Local energies for the quantum dimer model on a graph of ten sites and 17 bonds

The bonds ⟨ij⟩ are 1–2, 1–3, 2–3, 2–4, 2–5, 3–5, 3–6, 3–7, 4–5, 4–8, 5–7, 5–8, 6–7, 6–9, 7–9, 7–10, 9–10. The states are the coverings of all sites by disjoint bonds. Each way of re-pairing two dimers has amplitude −t, and adds v to the energy of the covering that allows it. Enclose the lowest eigenvalue E₀ for
  (a) t = 2; v = 5
  (b) t = 3; v = 5
  (c) t = 1; v = 0

Bounds are rounded outwards (lower ones down, upper ones up). Percentages come from the rounded numbers as printed.

(a) No off-diagonal element is positive, so by Perron–Frobenius some ground state is nonnegative and has every symmetry. The amplitudes are ψ₁ on [1–2 3–5 4–8 6–7 9–10], ψ₂ on [1–2 3–5 4–8 6–9 7–10], ψ₃ on [1–2 3–6 4–8 5–7 9–10], ψ₄ on [1–3 2–4 5–8 6–7 9–10], ψ₅ on [1–3 2–4 5–8 6–9 7–10], ψ₆ on [1–3 2–5 4–8 6–7 9–10], ψ₇ on [1–3 2–5 4–8 6–9 7–10]. On the amplitudes, H acts as
  (Hψ)₁ = 15ψ₁ − 2ψ₂ − 2ψ₃ − 2ψ₆
  (Hψ)₂ = −2ψ₁ + 10ψ₂ − 2ψ₇
  (Hψ)₃ = −2ψ₁ + 5ψ₃
  (Hψ)₄ = 10ψ₄ − 2ψ₅ − 2ψ₆
  (Hψ)₅ = −2ψ₄ + 10ψ₅ − 2ψ₇
  (Hψ)₆ = −2ψ₁ − 2ψ₄ + 15ψ₆ − 2ψ₇
  (Hψ)₇ = −2ψ₂ − 2ψ₅ − 2ψ₆ + 15ψ₇
The row sums are 9, 6, 3, 6, 6, 9, 9, so E₀ ≥ 3 (Gershgorin).

For any positive ψ, the lowest level is a weighted average of the entry-by-entry ratios Hψ/ψ, as the overlap of ψ with that nonnegative ground state shows. So the least ratio is a lower bound (Barta), while ⟨H⟩ is an upper bound. ψ = (1, 1, 3, 1, 1, 1, 1) gives Hψ = (5, 6, 13, 6, 6, 9, 9), with ratios of about 5, 6, 4.33, 6, 6, 9, 9. The least gives E₀ ≥ 13/3 ≥ 4.3333, and ⟨H⟩ = (5 + 6 + 39 + 6 + 6 + 9 + 9)/(1 + 1 + 9 + 1 + 1 + 1 + 1) = 16/3 ≤ 5.3334.

ψ = (3, 2, 12, 1, 1, 1, 1) gives Hψ = (15, 12, 54, 6, 6, 5, 7), with ratios 5, 6, 4.5, 6, 6, 5, 7. The least gives E₀ ≥ 9/2 = 4.5, and ⟨H⟩ = (45 + 24 + 648 + 6 + 6 + 5 + 7)/(9 + 4 + 144 + 1 + 1 + 1 + 1) = 741/161 ≤ 4.6025.

ψ = (19, 9, 85, 3, 3, 5, 4) gives Hψ = (87, 44, 387, 14, 16, 23, 26), with ratios of about 4.58, 4.89, 4.55, 4.67, 5.33, 4.6, 6.5. The least gives E₀ ≥ 387/85 ≥ 4.5529, and ⟨H⟩ = (1653 + 396 + 32895 + 42 + 48 + 115 + 104)/(361 + 81 + 7225 + 9 + 9 + 25 + 16) ≤ 4.5630.

Hence 4.5529 ≤ E₀ ≤ 4.5630, a gap of 2.3% of the trial energy's depth below the best unsymmetrized configuration (at 5). Numerically (uncertified) E₀ ≈ 4.56082, so the lower bound has 78% of the slack.

(b) Now
  (Hψ)₁ = 15ψ₁ − 3ψ₂ − 3ψ₃ − 3ψ₆
  (Hψ)₂ = −3ψ₁ + 10ψ₂ − 3ψ₇
  (Hψ)₃ = −3ψ₁ + 5ψ₃
  (Hψ)₄ = 10ψ₄ − 3ψ₅ − 3ψ₆
  (Hψ)₅ = −3ψ₄ + 10ψ₅ − 3ψ₇
  (Hψ)₆ = −3ψ₁ − 3ψ₄ + 15ψ₆ − 3ψ₇
  (Hψ)₇ = −3ψ₂ − 3ψ₅ − 3ψ₆ + 15ψ₇
The row sums are 6, 4, 2, 4, 4, 6, 6, so E₀ ≥ 2.

ψ = (3, 3, 6, 2, 2, 2, 2) gives Hψ = (12, 15, 21, 8, 8, 9, 9), with ratios 4, 5, 3.5, 4, 4, 4.5, 4.5. The least gives E₀ ≥ 7/2 = 3.5, and ⟨H⟩ = (36 + 45 + 126 + 16 + 16 + 18 + 18)/(9 + 9 + 36 + 4 + 4 + 4 + 4) = 55/14 ≤ 3.9286.

ψ = (7, 6, 16, 4, 4, 4, 4) gives Hψ = (27, 27, 59, 16, 16, 15, 18), with ratios of about 3.86, 4.5, 3.69, 4, 4, 3.75, 4.5. The least gives E₀ ≥ 59/16 = 3.6875, and ⟨H⟩ = (189 + 162 + 944 + 64 + 64 + 60 + 72)/(49 + 36 + 256 + 16 + 16 + 16 + 16) = 311/81 ≤ 3.8396.

ψ = (36, 26, 89, 18, 17, 19, 17) gives Hψ = (138, 101, 337, 72, 65, 72, 69), with ratios of about 3.83, 3.88, 3.79, 4, 3.82, 3.79, 4.06. The least gives E₀ ≥ 337/89 ≥ 3.7865, and ⟨H⟩ = (4968 + 2626 + 29993 + 1296 + 1105 + 1368 + 1173)/(1296 + 676 + 7921 + 324 + 289 + 361 + 289) ≤ 3.8123.

Hence 3.7865 ≤ E₀ ≤ 3.8123, a gap of 2.2% of the trial energy's depth below the best unsymmetrized configuration (at 5). Numerically E₀ ≈ 3.8108, so the lower bound has 94% of the slack.

(c) Now
  (Hψ)₁ = −ψ₂ − ψ₃ − ψ₆
  (Hψ)₂ = −ψ₁ − ψ₇
  (Hψ)₃ = −ψ₁
  (Hψ)₄ = −ψ₅ − ψ₆
  (Hψ)₅ = −ψ₄ − ψ₇
  (Hψ)₆ = −ψ₁ − ψ₄ − ψ₇
  (Hψ)₇ = −ψ₂ − ψ₅ − ψ₆
The row sums are −3, −2, −1, −2, −2, −3, −3, so E₀ ≥ −3.

ψ = (5, 5, 2, 4, 4, 6, 6) gives Hψ = (−13, −11, −5, −10, −10, −15, −15), with ratios −2.6, −2.2, −2.5, −2.5, −2.5, −2.5, −2.5. The least gives E₀ ≥ −13/5 = −2.6, and ⟨H⟩ = (−65 − 55 − 10 − 40 − 40 − 90 − 90)/(25 + 25 + 4 + 16 + 16 + 36 + 36) = −195/79 ≤ −2.4683.

ψ = (10, 9, 4, 8, 8, 12, 12) gives Hψ = (−25, −22, −10, −20, −20, −30, −29), with ratios of about −2.5, −2.44, −2.5, −2.5, −2.5, −2.5, −2.42. The least gives E₀ ≥ −5/2 = −2.5, and ⟨H⟩ = (−250 − 198 − 40 − 160 − 160 − 360 − 348)/(100 + 81 + 16 + 64 + 64 + 144 + 144) = −1516/613 ≤ −2.4730.

ψ = (69, 60, 28, 55, 54, 82, 79) gives Hψ = (−170, −148, −69, −136, −134, −203, −196), with ratios of about −2.46, −2.47, −2.46, −2.47, −2.48, −2.48, −2.48. The least gives E₀ ≥ −67/27 ≥ −2.4815, and ⟨H⟩ = (−11730 − 8880 − 1932 − 7480 − 7236 − 16646 − 15484)/(4761 + 3600 + 784 + 3025 + 2916 + 6724 + 6241) ≤ −2.4736.

Hence −2.4815 ≤ E₀ ≤ −2.4736, a gap of 0.32% of the trial energy's depth below the best unsymmetrized configuration (at 0). Numerically E₀ ≈ −2.47367, so the lower bound has over 99% of the slack.